A moment bootstrap for the t–J–V model on a two-dimensional net with hexagons, 8-rings and four sites per cell at n = 3/4

Spin-½ electrons move on an infinite two-dimensional lattice with sites A, B, C and D in each cell, and the operators c are projected so that no site is doubly occupied. Each cell's bonds, with the far end's cell offset in brackets, are of three types:
  α: A–B, A–D, B–C(1,1), C–D(1,1)
  β: A–C
  γ: C–A(0,1)
Coordination numbers are 4 for A and C, and 2 for B and D.

  H = Σ_bonds [−t T_ij + V n_i n_j + J(S_i·S_j − (1/4) n_i n_j)],

with T_ij = Σ_σ (c†_iσ c_jσ + h.c.), n_i = n_i↑ + n_i↓ and S_i the spin at i. Here t = 1, V = 1 and J = 2. There are n = 3/4 electrons per site, or 3 per cell, and e is the ground-state energy per site. Which families of operators raise the lower bound on e most?

Bounds on e are rounded outwards (lower ones down, upper ones up), and a tiny safety margin can shift even round values. Gaps and percentages come from the rounded bounds.

For any operators O_a, the matrix ⟨O_a† O_b⟩ is positive semidefinite. The expectation values (moments) of a ground state averaged over the symmetries of H obey this. So the least energy of all symmetric moments that do, and that have the given density, is a lower bound, which a sum of squares certifies. Sites are named by position, so B10 is site B of cell (1,0). The equations of motion
  [c↑(A01), H] = −[c↑(C00) + c↑(B01) + c↑(C01) + c↑(D01)] + 0.5 [n(C00) + n(B01) + n(C01) + n(D01)] c↑(A01) + ([S(C00) + S(B01) + S(C01) + S(D01)]·σ c(A01))↑ + 0.5 n(A01) [c↑(C00) + c↑(B01) + c↑(C01) + c↑(D01)] − (S(A01)·σ [c(C00) + c(B01) + c(C01) + c(D01)])↑,
  [c↑(B00), H] = −[c↑(A00) + c↑(C11)] + 0.5 [n(A00) + n(C11)] c↑(B00) + ([S(A00) + S(C11)]·σ c(B00))↑ + 0.5 n(B00) [c↑(A00) + c↑(C11)] − (S(B00)·σ [c(A00) + c(C11)])↑
suggest which O to try, with σ the Pauli matrices.

Positive density matrices on single bonds, kept throughout, give e ≥ −1.5001. At that optimum the amplitudes g = ⟨c†_i↑ c_j↑⟩ around site A have Σg² = 2 × 0.125000² + 2 × 0.124995² ≈ 0.062, within Pauli's limit ⟨n↑⟩(1 − ⟨n↑⟩) = 0.375 × 0.625 ≈ 0.234. Operators are taken from windows: those of radius 0 to 4, counted in bonds, around the site A00 hold 1, 5, 13, 27 and 47 sites. Taking as O every c_i and c†_i in the largest window gains nothing at this precision. That optimum has Σg² = 4 × 0.125² ≈ 0.063. The site is empty, spin up or spin down with probabilities 0.250, 0.375 and 0.375, and Cauchy–Schwarz limits Σg² to 0.250 × 0.375 ≈ 0.094.

Upper bounds come from trial states. Uncorrelated sites, filled at random, have energy 27/64. A Fermi sea with one fixed spin direction on each site in a doubled cell (hardly any net spin, densities that differ by up to 0.71 on equivalent sites) gives e ≤ −0.2504. Separate strips holding 11/12 of the bonds, in matrix-product states of bond dimension 120, give e ≤ −0.5936. A gap is the distance from a lower bound to −0.5936, relative to the energy 27/64 + 0.5936 ≈ 1.0155 gained over the uncorrelated sites.

Each round now tries every remaining family and keeps the best. One-site operators fill the window of radius 2, and the others that of radius 1, which has 4 bonds. Here a pair i, j is a bond; a triple i, j, k is any three connected sites; l is two bonds from i; ñ_i = n_i − 2/3. Adjoints and all spin components are included. The 4-site ρ is the density matrix of the sites A00 B00 C00 A01. A ground state also has ⟨[H, O]⟩ = 0, which is tried for number-conserving O of low degree whose equation needs no new moments. Each entry is the rise of the rounded lower bound, in percent of the distance 0.9065 from −1.5001 to the upper bound, and 0 stands for anything under 0.05.
family | new moments at first | round 1 | round 2 | round 3 | round 4
{n_i, S_i, c†_i c_j} | 102 | 10.2 | 0.2 | 1.2 | 0.2
c_i c_j | 8 | 0 | 0 | 0.1 | 0
ñ_i c_j | 159 | 3.0 | 1.3 | 3.6 | kept
S_i c_j | 163 | 58.5 | kept | kept | kept
S_i S_j | 8 | 21.5 | 0 | 0 | 0
ñ_i ñ_j | 8 | 0 | 0 | 0 | 0
c†_i c_j c_k | 876 | 0 | 6.4 | 2.9 | 2.4
ñ_i ñ_j c_k | 447 | 0 | 1.0 | 2.2 | 1.0
ñ_i c_l | 275 | 0 | 0 | 0.6 | 1.1
S_i c_l | 292 | 0 | 8.4 | kept | kept
S_i S_l | 17 | 0 | 0 | 0 | 0
4-site ρ | 92 | 23.8 | 2.3 | 0.8 | 0.1
⟨[H, O]⟩ = 0 | 0 | no equations | no equations | no equations | 0
Once S_i c_j is in, the gain from S_i c_l grows from 0% to 8.4%. Once S_i c_j is in, the gain from c†_i c_j c_k grows from 0% to 6.4%. Most of what S_i S_j offered in round 1 is also supplied by S_i c_j. Most of what 4-site ρ offered in round 1 is also supplied by S_i c_j.

In the ladder each row adds to those above it. The last columns are some uncertified means at one optimum. Sums and limits use their unrounded values.
added | moments | largest matrix | seconds for this solve alone | lower bound | gap | S_i·S_j on α | T_ij on β | S_i·S_j on β | T_ij on γ | S_i·S_j on γ | Σg² | its Cauchy–Schwarz limit
bonds only | 11 | 2 | <0.1 | −1.5001 | 89% | −0.375 | 0.500 | −0.375 | 0.500 | −0.375 | 0.062 | 0.094
c_i | 124 | 47 | <0.1 | −1.5001 | 89% | −0.375 | 0.500 | −0.375 | 0.500 | −0.375 | 0.063 | 0.094
S_i c_j | 287 | 55 | 0.1 | −0.9700 | 37% | −0.275 | 0.332 | −0.162 | 0.332 | −0.163 | 0.039 | 0.100
S_i c_l | 593 | 67 | 0.3 | −0.8938 | 30% | −0.272 | 0.261 | −0.126 | 0.261 | −0.126 | 0.033 | 0.104
ñ_i c_j | 756 | 75 | 0.6 | −0.8610 | 26% | −0.269 | 0.253 | −0.104 | 0.254 | −0.104 | 0.034 | 0.102
c†_i c_j c_k | 1571 | 111 | 6 | −0.8393 | 24% | −0.268 | 0.254 | −0.103 | 0.255 | −0.103 | 0.032 | 0.101
A spin with four neighbours has Σ_j S_i·S_j ≥ −1.5. In the row 'c_i', site A holds a spin with probability 0.750, which allows −1.125, yet the sum is −1.500. The later rows respect this to 0.01 at that site.

From the bound −0.8393 after round 4, leaving out S_i c_j costs 0.6177; S_i c_l costs 0.0594; c_i costs 0.0484; ñ_i c_j costs 0.0286; c†_i c_j c_k costs 0.0217.

The gap 0.2457 of the best bound splits among the terms of H by the difference of their uncertified means:
term | coefficient per site | mean in the bound | in the best trial state | part of the gap
T_ij on α bonds | −1 | 0.442 | 0.269 | 0.173
S_i·S_j on α bonds | 2 | −0.268 | −0.199 | 0.138
n_i n_j on α bonds | 0.5 | 0.504 | 0.519 | 0.008
T_ij on β bonds | −0.25 | 0.254 | 0.678 | −0.106
S_i·S_j on β bonds | 0.5 | −0.103 | −0.072 | 0.016
n_i n_j on β bonds | 0.125 | 0.469 | 0.208 | −0.033
T_ij on γ bonds | −0.25 | 0.255 | 0.116 | 0.035
S_i·S_j on γ bonds | 0.5 | −0.103 | −0.043 | 0.030
n_i n_j on γ bonds | 0.125 | 0.469 | 0.350 | −0.015

Result: −0.8393 ≤ e ≤ −0.5936, a gap of 24%. The best mean-field energy found, −0.2504, is too high by 0.3432 to 0.5889.